The one-dimensional exponential model of C²⁺

Four electrons on a continuous line repel by w(r) = exp(−r/2), in atomic units. A nucleus of charge 6 attracts each with v(x) = −6 exp(−|x|/2). E is the lowest singlet, and E′ the lowest triplet.

Bounds, including those on v, orbital energies and Onsager's cost, are rounded outwards (lower ones down, upper ones up). Gaps and the percentage recovered come from the printed numbers.

Cutting the line at ±9 with Neumann conditions can only lower E, and v ≥ −0.067 outside. With one, two, three or four electrons out there, their repulsion dropped and the rest bounded as below, the energy is at least −9.905 − 0.067 = −9.972, −8.215 − 2 × 0.067 = −8.349, −4.485 − 3 × 0.067 = −4.686 or −4 × 0.067 = −0.268. So a lower bound for |x| < 9 holds on the whole line, up to −9.972.

At the nucleus, v(0) = −6. Inside the cuts, orbitals 1 to 6 have energies of at least −4.485, −2.789, −1.892, −1.208, −0.750, −0.410. Dropping w gives E ≥ −2 × 4.485 − 2 × 2.789 = −14.548.

Onsager: w is positive definite, so the four electrons with countercharge 2.6 at 0 have energy ≥ 0, self-terms included. In place of their repulsion, v becomes −3.4 exp(−|x|/2), at a cost of ½(4 + 2.6²)w(0) ≤ 5.380. The new levels inside the cuts give E ≥ −2 × 2.385 − 2 × 1.292 − 5.380 = −12.734, recovering 52% of w's effect (about 3.47).

A preliminary trial state gives E ≤ −11.07. Bazley's inequality w ≥ P[P(w + c)⁻¹P]⁻¹P − c holds for any projection P and shift c > 0. If P keeps the orbital products with energy under the cutoff −11.07 + 6c, all others stay at or above −11.07, and a finite matrix gives the bound. Projected singly, the pairs in the orbitals (1,1,2,2), even or odd under exchange, would trade means for harmonic means:
pair | number | ⟨w⟩ | 1/⟨1/(w + 0.1)⟩ − 0.1
(1,1) even | 1 | 0.760 | 0.726
(1,2) odd | 3 | 0.610 − 0.079 ≈ 0.531 | 0.493
(1,2) even | 1 | 0.610 + 0.079 ≈ 0.689 | 0.636
(2,2) even | 1 | 0.573 | 0.477
First order is about −14.548 + 0.760 + 3 × 0.531 + 0.689 + 0.573 ≈ −10.933. The cutoff −10.47 keeps 28 singlets and gives −11.117. The best trial state's main configurations in the first eight orbitals have these uncertified weights.
orbitals | energy | in that matrix's lowest state | in the best trial state
(1,1,2,2) | −2 × 4.485 − 2 × 2.789 = −14.548 | 0.8969 | 0.8942
(1,1,2,4) | −2 × 4.485 − 2.789 − 1.208 = −12.967 | 0.0810 | 0.0816
(1,1,3,3) | −2 × 4.485 − 2 × 1.892 = −12.754 | 0.0126 | 0.0122
(1,2,2,3) | −4.485 − 2 × 2.789 − 1.892 = −11.955 | 0.0083 | 0.0103
(1,1,4,4) | −2 × 4.485 − 2 × 1.208 = −11.386 | 0.0006 | 0.0005
(1,1,2,6) | −2 × 4.485 − 2.789 − 0.410 = −12.169 | 0.0002 | 0.0004
all others | – | 0.0004 | 0.0008

Rayleigh–Ritz with walls at ±9 gives upper bounds, and gaps are relative to w's effect, 3.47.
c | cutoff | Neumann states | lower | upper | gap | time
0.1 | −10.47 | 28 | −11.117 | −11.076 | 1.2% | 70 ms
0.3 | −9.27 | 69 | −11.094 | −11.077 | 0.49% | 90 ms
0.7 | −6.87 | 287 | −11.0835 | −11.0780 | 0.16% | 0.20 s
1 | −5.07 | 698 | −11.0813 | −11.0783 | 0.086% | 0.53 s
At the fixed cutoff −6.87, c = 0.035 gives −11.0903, c = 0.35 gives −11.0855, c = 0.7 gives −11.0835 and c = 0.77 gives only the omitted states' −6.87 − 6 × 0.77 = −11.49. Altogether −11.0813 ≤ E ≤ −11.0783.

The same method encloses the other state.
state | bound without w (inside the cuts) | main orbitals and weight | lower | upper | minus E
lowest triplet | −13.651 | (1,1,2,3), 85% | −10.6270 | −10.6244 | [0.4513, 0.4569]

Heavier nuclei give:
nuclear charge | E | E′ − E
7 | [−13.8417, −13.8381] | [0.5965, 0.6031]
8 | [−16.6746, −16.6707] | [0.7350, 0.7423]
10 | [−22.5009, −22.4986] | [0.9980, 1.0022]